Choosing moments to bound the energy of a seven-site piece of the triangular lattice in the Hubbard model

The sites, with one orbital each, lie on a triangular grid:

 1   2   3
   4       5
     6   7

The eight nearest-neighbour bonds are 1–2–3, 6–7, 1–4, 2–4, 3–5, 4–6 and 5–7. The Hamiltonian is H = −t Σ hᵢⱼ + U Σ nᵢ↑nᵢ↓, where hᵢⱼ = Σσ (c†ᵢσ cⱼσ + h.c.) hops along a bond. Here t = 1 and U = 4, so energies are in units of t.

E₀ is the lowest energy of this finite lattice model with seven electrons. Which of nine families of constraints raise a lower bound on it most cheaply?

Bounds are rounded outwards (lower ones down, upper ones up), and in the table of candidates, shares between 1.5% and 2% are rounded down. Unless stated otherwise, gaps and percentages come from the printed numbers.

The one-electron levels are −2.414, −1.414, −1, 0.414, 1, 1.414 and 2, so seven free electrons leave an open shell, with one in the orbital at 0.414, at a total of −9.24. With the interaction, the best determinant found gives E₀ ≤ −3.342, and a Lanczos vector of spin 1/2 over 1225 determinants gives E₀ ≤ −4.235. Their difference, 0.893, serves as the correlation energy.

A ground state chosen with total Sᶻ = ½ makes the matrix ⟨A†B⟩ positive semidefinite for A, B in any list of operators, and has ⟨A†(Σnᵢ − 7)⟩ = ⟨A†(Sᶻ − ½)⟩ = 0, so the least ⟨H⟩ under these conditions is a lower bound. The first list has 1, cᵢσ, nᵢ, nᵢ↑nᵢ↓, cᵢ↑cᵢ↓, the spins Sᵢ and their adjoints. Averaging over the symmetry (2↔4, 3↔6, 5↔7) leaves 159 unknown moments, and the bound is −9.128. No state has the optimal moments found. They make site 2 empty, single and double with probabilities p₀ = 0.000, p₁ = 1.000 and p₂ = 0.000, for which Cauchy–Schwarz limits √(⟨h₁₂⟩² + ⟨h₂₃⟩² + ⟨h₂₄⟩²) to √(8p₁)(√p₀ + √p₂) = 0.00, yet they have √(0.919² + 1.295² + 0.954²) = 1.85.

At site 2 the equations of motion are
  [c₂↑, H] = −c₁↑ − c₃↑ − c₄↑ + 4n₂↓c₂↑,
  [n₂↓c₂↑, H] = 4n₂↓c₂↑ − (n₂↓c₁↑ − S⁻₂c₁↓ + c†₁↓c₂↑c₂↓) − (n₂↓c₃↑ − S⁻₂c₃↓ + c†₃↓c₂↑c₂↓) − (n₂↓c₄↑ − S⁻₂c₄↓ + c†₄↓c₂↑c₂↓).
They suggest some of these nine candidates, each taken together with adjoints, spin-rotated images and i ↔ j:
- Hubbard operators: nᵢ↓cᵢ↑ on the 7 sites
- bond hops: c†ᵢσ cⱼσ′ on the 8 bonds
- spin-dressed electrons: Sᶻᵢcⱼ↑ + S⁻ᵢcⱼ↓ on the 8 bonds
- charge-dressed electrons: nᵢcⱼ↑ on the 8 bonds
- spin-3/2 operators: S⁺ᵢcⱼ↓ on the 8 bonds
- distant spin dressings: Sᶻᵢcₖ↑ + S⁻ᵢcₖ↓ on the 8 pairs i, k two bonds apart
- distant hops: c†ᵢσ cₖσ′ on the 8 pairs i, k two bonds apart
- two-site density matrices: ρ ⪰ 0 on the 8 bonds
- stationarity conditions: ⟨[H, A†B]⟩ = 0, true of any eigenstate, for A and B of the form cᵢ↑ or nᵢ↓cᵢ↑

Each round tries every candidate left. The table gives the share of the remaining gap that it closes, and in brackets the moments that it adds. Of those that close at least 2% and a third of the round's largest share, the best per added moment is kept. A row ends when its family is kept. We stop after six rounds. Figures for sets whose bounds aren't printed use unrounded values.

candidate | round 1 | round 2 | round 3 | round 4 | round 5 | round 6
Hubbard operators | 85% (66) | 75% (40)
bond hops | 85% (329) | 75% (313) | 13% (313) | 8% (268) | 1.9% (223) | 1% (200)
spin-dressed electrons | 0.1% (227) | 34% (201) | 57% (278)
charge-dressed electrons | 60% (213) | 33% (187) | 18% (261) | 11% (409) | 9% (542) | 9% (666)
spin-3/2 operators | 0.1% (332) | 12% (309) | 8% (386) | 21% (448) | 11% (533)
distant spin dressings | <0.1% (224) | 17% (224) | 15% (274) | 32% (488)
distant hops | 6% (315) | 18% (315) | 0.1% (299) | 5% (259) | 0.2% (213) | 0.2% (198)
two-site density matrices | 42% (26)
stationarity conditions | 0% (78) | 1% (72) | 1% (58) | 1% (58) | 1% (58) | 1% (58)

round | added | moments | largest block | seconds for the kept set | E₀ ≥ | gap/correlation energy
1 | two-site density matrices | 185 | 11 | 0.08 | −7.074 | 318%
2 | Hubbard operators | 225 | 11 | 0.1 | −4.935 | 78%
3 | spin-dressed electrons | 503 | 16 | 0.3 | −4.535 | 34%
4 | distant spin dressings | 991 | 24 | 1.3 | −4.439 | 23%
5 | spin-3/2 operators | 1524 | 32 | 4.3 | −4.417 | 20%
6 | charge-dressed electrons | 2190 | 40 | 11 | −4.400 | 18%

The spin-dressed electrons work together with the two-site density matrices: they raise the bound by 0.003 in round 1, but by 0.959 in round 2. Once the Hubbard operators are in, the gain from bond hops falls from 2.121 to 0.094. Leaving one family out of the final set multiplies its gap by 1.00 (two-site density matrices), 5.0 (Hubbard operators), 2.8 (spin-dressed electrons), 1.30 (distant spin dressings), 1.12 (spin-3/2 operators) and 1.10 (charge-dressed electrons).

Here are some uncertified moments of the optima found, beside the symmetry-averaged trial state's. Some spin correlations are left out.

moment | round 1 | round 2 | round 6 | trial state
⟨n₁⟩ | 1.028 | 0.999 | 1.010 | 1.018
⟨n₂⟩ | 0.983 | 0.976 | 0.975 | 0.972
⟨n₃⟩ | 1.005 | 1.009 | 1.017 | 1.016
⟨n₅⟩ | 0.997 | 1.016 | 1.003 | 1.003
⟨n₁↑n₁↓⟩ | 0.067 | 0.071 | 0.078 | 0.080
⟨n₂↑n₂↓⟩ | 0.062 | 0.093 | 0.109 | 0.115
⟨n₃↑n₃↓⟩ | 0.070 | 0.099 | 0.115 | 0.120
⟨n₅↑n₅↓⟩ | 0.065 | 0.100 | 0.107 | 0.112
⟨h₁₂⟩ | 0.643 | 0.850 | 0.681 | 0.638
⟨h₂₃⟩ | 1.330 | 1.027 | 1.070 | 1.096
⟨h₂₄⟩ | 1.151 | 0.761 | 0.812 | 0.843
⟨h₃₅⟩ | 1.275 | 1.004 | 0.981 | 0.948
⟨h₅₇⟩ | 1.271 | 1.029 | 1.087 | 1.129
⟨S₁·S₂⟩ | – | – | −0.147 | −0.116
⟨S₂·S₃⟩ | – | – | −0.324 | −0.334
⟨S₂·S₄⟩ | – | – | −0.177 | −0.189
⟨S₃·S₅⟩ | – | – | −0.280 | −0.259
⟨S₅·S₇⟩ | – | – | −0.351 | −0.368

With the multipliers checked in interval arithmetic, the families kept give −4.400 ≤ E₀ ≤ −4.235. For other values of U, here is the bracket with the first list and Hubbard operators, and the share of it that one more family closes.

U | −8 | −2 | 1 | 2 | 8 | 16
E₀ ≤ | −28.219 | −13.087 | −7.636 | −6.259 | −2.356 | −1.217
E₀ ≥ | −29.438 | −13.403 | −7.732 | −6.575 | −3.174 | −1.739
bond hops | 9% | 15% | 9% | 15% | 11% | 8%
spin-dressed electrons | 16% | 22% | 57% | 59% | 60% | 64%
charge-dressed electrons | 34% | 35% | 36% | 28% | 13% | 7%
spin-3/2 operators | 3% | 3% | 6% | 4% | 2% | 1%
distant spin dressings | 9% | 19% | 24% | 20% | 10% | 5%
distant hops | 0% | 0% | 0% | 0% | 0% | 0%
two-site density matrices | 30% | 4% | 0.2% | 0.4% | 6% | 6%
stationarity conditions | 1% | 1% | 1% | 0.5% | 0.2% | 0.2%